A lower bound worked in full for HPSi⁺, (3e, 3o)

The model geometry is Cs, with these bond lengths in Å: Si–P 2.05; P–H 1.50. Angle: H–P–Si 63°. H is the Coulomb Hamiltonian of 3 electrons in the 3 natural orbitals of a ²A″ CASSCF/cc-pVDZ solution, with 13 inner orbitals (11 a′, 2 a″) kept full.

Orbitals (Cs labels; main atomic weights):
1 (a′): on Si; Si 3s 72%, Si 3p 26%
2 (a″): π(Si–P); P 3p 78%, Si 3p 19%
3 (a″): π*(Si–P); Si 3p 69%, P 3p 14%, non-valence 17%

With E_pq = Σ_σ a†_pσ a_qσ, and leaving out the constant energy of the nuclei and inner orbitals, H = Σ h_pq E_pq + ½ Σ (pq|rs)(E_pq E_rs − δ_qr E_ps). The integrals below, rounded to whole millihartrees (mEh), define this finite model, whose lower bounds say nothing about the continuum. Those not related to them by permutation symmetry are zero.
h₁₁ = −1348, h₂₂ = −1094, h₃₃ = −1044, h₂₃ = −87
(11|11) = 444, (22|22) = 382, (33|33) = 429, (11|22) = 234, (11|33) = 417, (22|33) = 255
(12|12) = 8, (13|13) = 98, (23|23) = 35
(11|23) = 55, (12|13) = 24, (22|23) = −40, (23|33) = 55

Enclose its lowest doublet energy E by a trial state and a certificate short enough to check.

Energy bounds are rounded outwards (lower ones down, upper ones up), and floors on eigenvalues and the certificate's constant are rounded down. Gaps come from the printed energies.

The determinant Φ with occupations |210⟩ has E₀ = 2h₁₁ + h₂₂ + (11|11) + 2(11|22) − (12|12) = −2886. These orthogonal functions have its spin:
E₃₁²Φ/2, with coupling to Φ (13|13) = 98, lies −2h₁₁ + 2h₃₃ − (11|11) + (33|33) − 2(11|22) + 2(22|33) + (12|12) − (23|23) = 608 above it
E₂₁E₃₁Φ, with coupling to Φ (12|13) = 24, lies −2h₁₁ + h₂₂ + h₃₃ − (11|11) + (22|22) − 2(11|22) + 2(22|33) + (12|12) − (23|23) = 511 above it
On Φ and these, H − E₀ has the lower triangle [0; 98, 608; 24, −72, 511]. The coefficients 1, −0.16, −0.07 give E ≤ −2886 − 18.2641/1.0305 ≤ −2903.72. Full CI, which is numerically exact, gives E ≤ −2903.773, so the correlation energy E₀ − E is 17.773 mEh.

On 3 electrons, H is a sum over pairs of K = (h + h′)/2 + v, where h and h′ act on the pair's two electrons and v is their repulsion. A doublet has on average 1.5 singlet and 1.5 triplet pairs. Each costs at least K's lowest eigenvalue for its spin (the D condition). The normalized pair 11 has 2×(−1348)/2 + 444 = −904.0, and 12 has (−1348 − 1094)/2 + 234 ± 8. Here are K's blocks, as rounded lower triangles, each with a floor on its eigenvalues that was proved by exact elimination.
Singlet 11, 22, 23, 33: [−904.0; 8.0, −712.0; 33.9, −118.1, −779.0; 98.0, 35.0, 16.3, −615.0] ≥ −941.4
Singlet 12, 13: [−979.0; 35.5, −681.0] ≥ −983.2
Triplet 12, 13: [−995.0; −12.5, −877.0] ≥ −996.4
Triplet 23: −849.0
So E ≥ −1.5×983.2 − 1.5×996.4 = −2969.4, a gap of 369% of the correlation energy.

Holes give the Q condition. The full shell has the Fock elements F₁₁ = −1348 + 444 + 2×234 − 8 + 2×417 − 98 = 292, F₂₂ = −1094 + 382 + 2×234 − 8 + 2×255 − 35 = 223, F₃₃ = −1044 + 429 + 2×417 − 98 + 2×255 − 35 = 596 and F₂₃ = 14, and the energy tr(h + F) = −2375. Its 3 holes have −F for h and the same repulsion, and form 1.5 singlet and 1.5 triplet pairs.
Singlet 11, 22, 23, 33: [152.0; 8.0, 159.0; 33.9, −66.5, −119.5; 98.0, 35.0, 67.9, −167.0] ≥ −235.9
Singlet 12, 13: [−15.5; 72.0, 71.0] ≥ −56.3
Triplet 12, 13: [−31.5; 24.0, −125.0] ≥ −130.9
Triplet 23: −189.5
So E ≥ −2375 − 1.5×235.9 − 1.5×189.5 = −3013.1, a gap of 615%.

Subtracting squares first does better. Let γ_pq = ⟨E_pq⟩ and Γ_pq,rs = Σ_στ ⟨a†_pσ a†_qτ a_sτ a_rσ⟩ = Γ_qp,sr = Γ_rs,pq in a real state, so that ⟨H⟩ = Σ h_pq γ_pq + ½ Σ (pr|qs) Γ_pq,rs. ‖B‖² is ⟨B†B⟩ summed over any spin components, and P†_pq = a†_p↑a†_q↓ + a†_q↑a†_p↓ (one term if p = q).
s₁ = ‖P†₁₁ + 0.17P†₃₃ + 0.06P†₂₃ + 0.03P†₂₂‖² = 1.037 − γ₁₁ − 0.0045γ₂₂ − 0.0325γ₃₃ − 0.024γ₂₃ + 0.5Γ₁₁,₁₁ + 0.00045Γ₂₂,₂₂ + 0.0036Γ₂₃,₂₃ + 0.0036Γ₂₃,₃₂ + 0.01445Γ₃₃,₃₃ + 0.03Γ₁₁,₂₂ + 0.12Γ₁₁,₂₃ + 0.17Γ₁₁,₃₃ + 0.0036Γ₂₂,₂₃ + 0.0051Γ₂₂,₃₃ + 0.0204Γ₂₃,₃₃
s₂ = ‖P†₁₃ + 0.52P†₁₂‖² = 2.5408 − 1.2704γ₁₁ − 0.2704γ₂₂ − γ₃₃ − 1.04γ₂₃ + 0.2704Γ₁₂,₁₂ + 0.2704Γ₁₂,₂₁ + Γ₁₃,₁₃ + Γ₁₃,₃₁ + 1.04Γ₁₂,₁₃ + 1.04Γ₁₂,₃₁
s₃ = ‖E₁₃ + 0.17E₃₁ + 0.06E₂₁‖² = 0.0325γ₁₁ + γ₃₃ + 0.0036Γ₁₂,₂₁ + 1.0289Γ₁₃,₃₁ + 0.12Γ₁₁,₂₃ + 0.34Γ₁₁,₃₃ + 0.0204Γ₁₂,₃₁

In ⟨H⟩ − 236.9s₁ − 49.8s₂ − 50.7s₃, these coefficients change:
constant: −1.037×236.9 − 2.5408×49.8 ≥ −372.2
γ₁₁: −1348 + 236.9 + 1.2704×49.8 − 0.0325×50.7 ≈ −1049.48
γ₂₂: −1094 + 0.0045×236.9 + 0.2704×49.8 ≈ −1079.47
γ₃₃: −1044 + 0.0325×236.9 + 49.8 − 50.7 ≈ −1037.2
γ₂₃: −174 + 0.024×236.9 + 1.04×49.8 ≈ −116.52
Γ₁₁,₁₁: 222 − 0.5×236.9 = 103.55
Γ₁₂,₁₂: 234 − 0.2704×49.8 ≈ 220.53
Γ₁₂,₂₁: 8 − 0.2704×49.8 − 0.0036×50.7 ≈ −5.65
Γ₁₃,₁₃: 417 − 49.8 = 367.2
Γ₁₃,₃₁: 98 − 49.8 − 1.0289×50.7 ≈ −3.97
Γ₂₂,₂₂: 191 − 0.00045×236.9 ≈ 190.89
Γ₂₃,₂₃: 255 − 0.0036×236.9 ≈ 254.15
Γ₂₃,₃₂: 35 − 0.0036×236.9 ≈ 34.15
Γ₃₃,₃₃: 214.5 − 0.01445×236.9 ≈ 211.08
Γ₁₁,₂₂: 8 − 0.03×236.9 ≈ 0.89
Γ₁₁,₂₃: 48 − 0.12×236.9 − 0.12×50.7 ≈ 13.49
Γ₁₁,₃₃: 98 − 0.17×236.9 − 0.34×50.7 ≈ 40.49
Γ₁₂,₁₃: 110 − 1.04×49.8 ≈ 58.21
Γ₁₂,₃₁: 48 − 1.04×49.8 − 0.0204×50.7 ≈ −4.83
Γ₂₂,₂₃: −80 − 0.0036×236.9 ≈ −80.85
Γ₂₂,₃₃: 35 − 0.0051×236.9 ≈ 33.79
Γ₂₃,₃₃: 110 − 0.0204×236.9 ≈ 105.17
Sharing each, unrounded, among its equal moments gives new integrals, and a new K.
Singlet 11, 22, 23, 33: [−842.38; 0.89, −697.68; 9.54, −98.37, −770.04; 40.49, 33.79, 33.17, −615.05] ≥ −849.59
Singlet 12, 13: [−849.59; −2.44, −680.11] ≥ −849.63
Triplet 12, 13: [−838.29; 2.39, −672.18] ≥ −838.33
Triplet 23: at least −838.34
So E ≥ −372.2 − 1.5×849.63 − 1.5×838.34 ≥ −2904.16, a gap of 2.2%, and with the short trial state −2904.16 ≤ E ≤ −2903.72.

What each square buys, with the weights optimized afresh each time:
square | E ≥ with those up to it | E ≥ with all but it
s₁ | −2917.8 | −2969.3
s₂ | −2905.6 | −2913.6
s₃ | −2904.1 | −2905.6

A semidefinite program over all squares of aa, a†a† and a†a (DQG) certifies −2903.956 (a gap of 1.0%, in 0.01 s). Adding T1 and T2′, the sums of two squares of cubic operators whose three-electron terms cancel, gives −2903.774 (exact but for rounding).